The order of the levels of a one-electron model of K⁵⁺

In the continuum in three dimensions, H = −½∇² + V(r) in atomic units, with V(r) = −(6 + 13/(1 + 2.9(e^(1.4r) − 1)))/r. The parameters are round model values. A level's label starts with its number of radial nodes plus ℓ + 1. In what order do the bound levels come, as 14 spin-½ particles fill them, and how short a proof does each step have?

Bounds are rounded outwards (lower ones down, upper ones up), and each staircase's heights away from the curve that it bounds, sometimes with an extra margin. Gaps between levels come from the printed numbers.

At a fixed energy ε, w = √r times the radial function obeys w″ = Qw in the variable ln r, with Q = (ℓ + ½)² + 2r²(V − ε). By Sturm's theorem its zeros count the sector's levels below ε, and raising Q can only remove zeros. So a staircase above Q can prove that one level is below ε, and a staircase below Q that the next is above. The table lists consecutive levels from a validated integration, with the running number of states. It then gives the gap to the next level, between the middles of their intervals and relative to the lower one's binding energy, a separating ε, and the fewest steps found for the two staircases, with at most 60 each and round radii.

level | E between | states | gap | ε | steps
1s | −138.4 and −138.3 | 2 | 86% | −55 | 5 + 4
2s | −19.41 and −19.40 | 4 | 11% | – | none found
2p | −17.25 and −17.24 | 10 | 71% | −9 | 5 + 8
3s | −5.037 and −5.036 | 12 | 13% | −4.6 | 57 + 59
3p | −4.383 and −4.382 | 18 | 24% | −3.7 | 19 + 10
3d | −3.339 and −3.338 | 28 | 38% | −2.7 | 8 + 16
4s | −2.069 and −2.068 | 30 | 11% | – | none found
4p | −1.850 and −1.849 | 36 | 18% | −1.62 | 24 + 23
4d | −1.517 and −1.516 | 46 | – | – | –
In this model the 14 particles leave four places free in 3p.

Two of these pairs of staircases are written out below. On a step of height ±k², let a be k times its length in ln r. Then y = w′/w becomes k(y + k tanh a)/(k + y tanh a) for +k², and k(y − k tan a)/(k + y tan a) for −k². A finite first step starts w at y = k, and the last step adds a zero if it's entered with y < −k. A wall is an infinitely high step, which starts w at zero or ends the count. Each row gives the radius where a step ends, its height (proved in interval arithmetic), a, the new y and the zeros so far. The proof itself uses unrounded a and y.

For 3p < −3.7, Q = 2.25 − 12r + 7.4r² − 260r/(29e^(1.4r) − 19), and a staircase above Q must give at least two zeros:
r | height | a | y | zeros
0.038 | 2.26 | – | 1.503 | 0
0.065 | 0.96 | 0.5260 | 1.136 | 0
0.089 | 0.18 | 0.1333 | 0.8797 | 0
0.115 | −0.43 | 0.1681 | 0.6260 | 0
0.14 | −1.01 | 0.1977 | 0.3776 | 0
0.165 | −1.52 | 0.2026 | 0.1170 | 0
0.195 | −1.97 | 0.2345 | −0.2140 | 0
0.23 | −2.46 | 0.2589 | −0.6530 | 0
0.275 | −2.96 | 0.3074 | −1.364 | 0
0.53 | −3.51 | 1.229 | 6.334 | 1
0.92 | −5.3 | 1.270 | −0.1093 | 1
1.05 | −4.73 | 0.2875 | −0.7637 | 1
1.2 | −3.77 | 0.2593 | −1.428 | 1
1.35 | −2.49 | 0.1859 | −2.078 | 1
1.5 | −0.89 | 0.09940 | −2.783 | 1
1.75 | 2.48 | 0.2428 | −4.158 | 1
2.1 | 8.66 | 0.5365 | −8.837 | 1
3.1 | 35.8 | 2.330 | 6.602 | 2
∞ | wall | – | – | 2

For 3d > −3.7, Q = 6.25 − 12r + 7.4r² − 260r/(29e^(1.4r) − 19), and a staircase below Q must give no zeros:
r | height | a | y | zeros
0.18 | 1.77 | – | 1.330 | 0
0.26 | 0.65 | 0.2965 | 1.059 | 0
0.33 | −0.08 | 0.06743 | 0.8301 | 0
0.41 | −0.71 | 0.1829 | 0.5703 | 0
0.5 | −1.2 | 0.2174 | 0.2945 | 0
1 | −1.66 | 0.8931 | −1.017 | 0
1.2 | −0.99 | 0.1814 | −1.477 | 0
1.45 | 0.22 | 0.08876 | −1.990 | 0
1.9 | 2.54 | 0.4308 | −2.723 | 0
∞ | 8.91 | – | k ≈ 2.985 | 0

For 3d < −2.7, Q = 6.25 − 12r + 5.4r² − 260r/(29e^(1.4r) − 19), and a staircase above Q must give at least one zero:
r | height | a | y | zeros
0.21 | 6.26 | – | 2.502 | 0
0.35 | 1.23 | 0.5665 | 1.424 | 0
0.49 | −0.49 | 0.2355 | 0.8438 | 0
0.66 | −1.63 | 0.3802 | 0.2638 | 0
1.25 | −2.49 | 1.008 | −1.768 | 0
1.7 | −0.04 | 0.06150 | −3.907 | 0
2.6 | 10.94 | 1.405 | 20.69 | 1
∞ | wall | – | – | 1

For 4s > −2.7, Q = 0.25 − 12r + 5.4r² − 260r/(29e^(1.4r) − 19), and a staircase below Q must give at most three zeros:
r | height | a | y | zeros
0.0034 | 0.12 | – | 0.3464 | 0
0.0086 | −0.07 | 0.2455 | 0.2109 | 0
0.0145 | −0.28 | 0.2764 | 0.05463 | 0
0.022 | −0.54 | 0.3064 | −0.1737 | 0
0.03 | −0.8 | 0.2774 | −0.4535 | 0
0.042 | −1.18 | 0.3655 | −1.034 | 0
0.064 | −1.81 | 0.5667 | −3.702 | 0
0.155 | −3.85 | 1.736 | 0.6559 | 1
0.205 | −4.7 | 0.6061 | −0.7000 | 1
0.28 | −5.74 | 0.7470 | −4.001 | 1
0.58 | −8.15 | 2.079 | 0.3198 | 2
1.6 | −9.01 | 3.046 | 0.6143 | 3
2 | −6.77 | 0.5806 | −0.9461 | 3
2.4 | −3.29 | 0.3307 | −1.911 | 3
3 | 1.78 | 0.2977 | −2.604 | 3
∞ | 12.44 | – | k ≈ 3.527 | 3